Slowest relaxation of a stirred mixture of 2 species

N particles react by
2A ⇌ A + B, k = 6 forward, 3 back
2A ⇌ 2B, k = 12 forward, 3 back
A + B ⇌ 2B, k = 4 forward, 2 back
at rates k·nn′/N, or k·n(n − 1)/N for like reactants. Bound the master equation's least nonzero decay rate Δ, over all compositions, as N → ∞.

All bounds are rounded outwards (lower ones down, upper ones up). The percentage width comes from the printed bounds.

Write dp/dt = −Hp/N. Detailed balance holds at A:B = 1:2, so H is similar to a sum of positive terms hᵢⱼ, one for each pair of particles. Two particles: H = [[36,−3,−6], [−12,7,−4], [−24,−4,10]] on AA,AB,BB. So a pair term has norm at most 41.206.

Upper bounds. The fractions obey a′ = −30a² − ab + 8b², b′ = 30a² + ab − 8b². Near an equilibrium, linear observables are eigenfunctions up to an error of order 1/√N, so each nonzero eigenvalue x of the linearized dynamics is at least Δ. Its matrix is minus the Jacobian. For example, by composition A:B,
1:2 has [[62,−31], [−62,31]]/3, x(x − 31) = 0, so Δ ≤ 31.

Lower bounds. H² sums products of pair terms that coincide (≥ 0), share one particle (T) or are disjoint (R ≥ 0). If T + tR ≥ κH for n particles and some fixed t, averaging over the n-subsets of N particles gives T + tR(n − 3)/(N − 3) ≥ κH(N − 2)/(n − 2). For large N the left side is at most H², so Δ ≥ κ/(n − 2). For n = 3, κ is the least generalized eigenvalue away from the zero mode. On the class of connected states on which H acts:
AAA,AAB,ABB,BBB: H = [[108,−6,−6,0], [−36,50,−10,−18], [−72,−20,24,−12], [0,−24,−8,30]], T = [[7884,−618,−468,180], [−3708,1670,−174,−528], [−5616,−348,842,−300], [1440,−704,−200,648]], 14κ³ − 1727κ² + 58895κ − 594540 = 0, κ = 19.37
So Δ ≥ 19.3.
For n = 4, t = 1, κ is the least generalized eigenvalue away from the zero mode. On the class of connected states on which H acts:
AAAA,AAAB,AABB,ABBB,BBBB: H = [[216,−9,−6,0,0], [−72,129,−16,−18,0], [−144,−48,74,−21,−36], [0,−72,−28,51,−24], [0,0,−24,−12,60]], T + R = [[39312,−2502,−1332,288,216], [−20016,14622,−1896,−2112,1008], [−31968,−5688,6420,−1026,−2736], [9216,−8448,−1368,3690,−1680], [3456,2016,−1824,−840,3192]], κ = 46.95
So Δ ≥ 23.4.

Lower bounds on Δ as n grows. Knabe's version uses only the n-particle gap ε and the pair term's norm, and the other columns are κ/(n − 2):
n | largest matrix | gap ε of H ≥ | Knabe (ε − 41.206)/(n − 2) | t = 0 | t = 1 | t = 100 | seconds
3 | 4 | 33.71 | none | 19.3 | 19.3 | 19.3 | 0.01
4 | 5 | 65.72 | 12.257 | 19.8 | 23.4 | 30.84 | 0.01
5 | 6 | 105.8 | 21.5 | 20.1 | 26.1 | 30.932 | 0.01
7 | 8 | 176.6 | 27.0788 | 20.5 | 28.2 | 30.967 | 0.01
10 | 11 | 271.1 | 28.7 | 20.8 | 29.3 | 30.981 | 0.01
15 | 16 | 426.7 | 29.6 | 21.1 | 30.00 | 30.989 | 0.02
25 | 26 | 737.1 | 30.2 | 21.2 | 30.44 | 30.9942 | 0.02

So 30.9942 ≤ Δ ≤ 31, a width of 0.019% of the upper bound. A worst state (uncertified) at n = 25, t = 100 has mean composition 35:65%, against 33:67% for the best equilibrium above.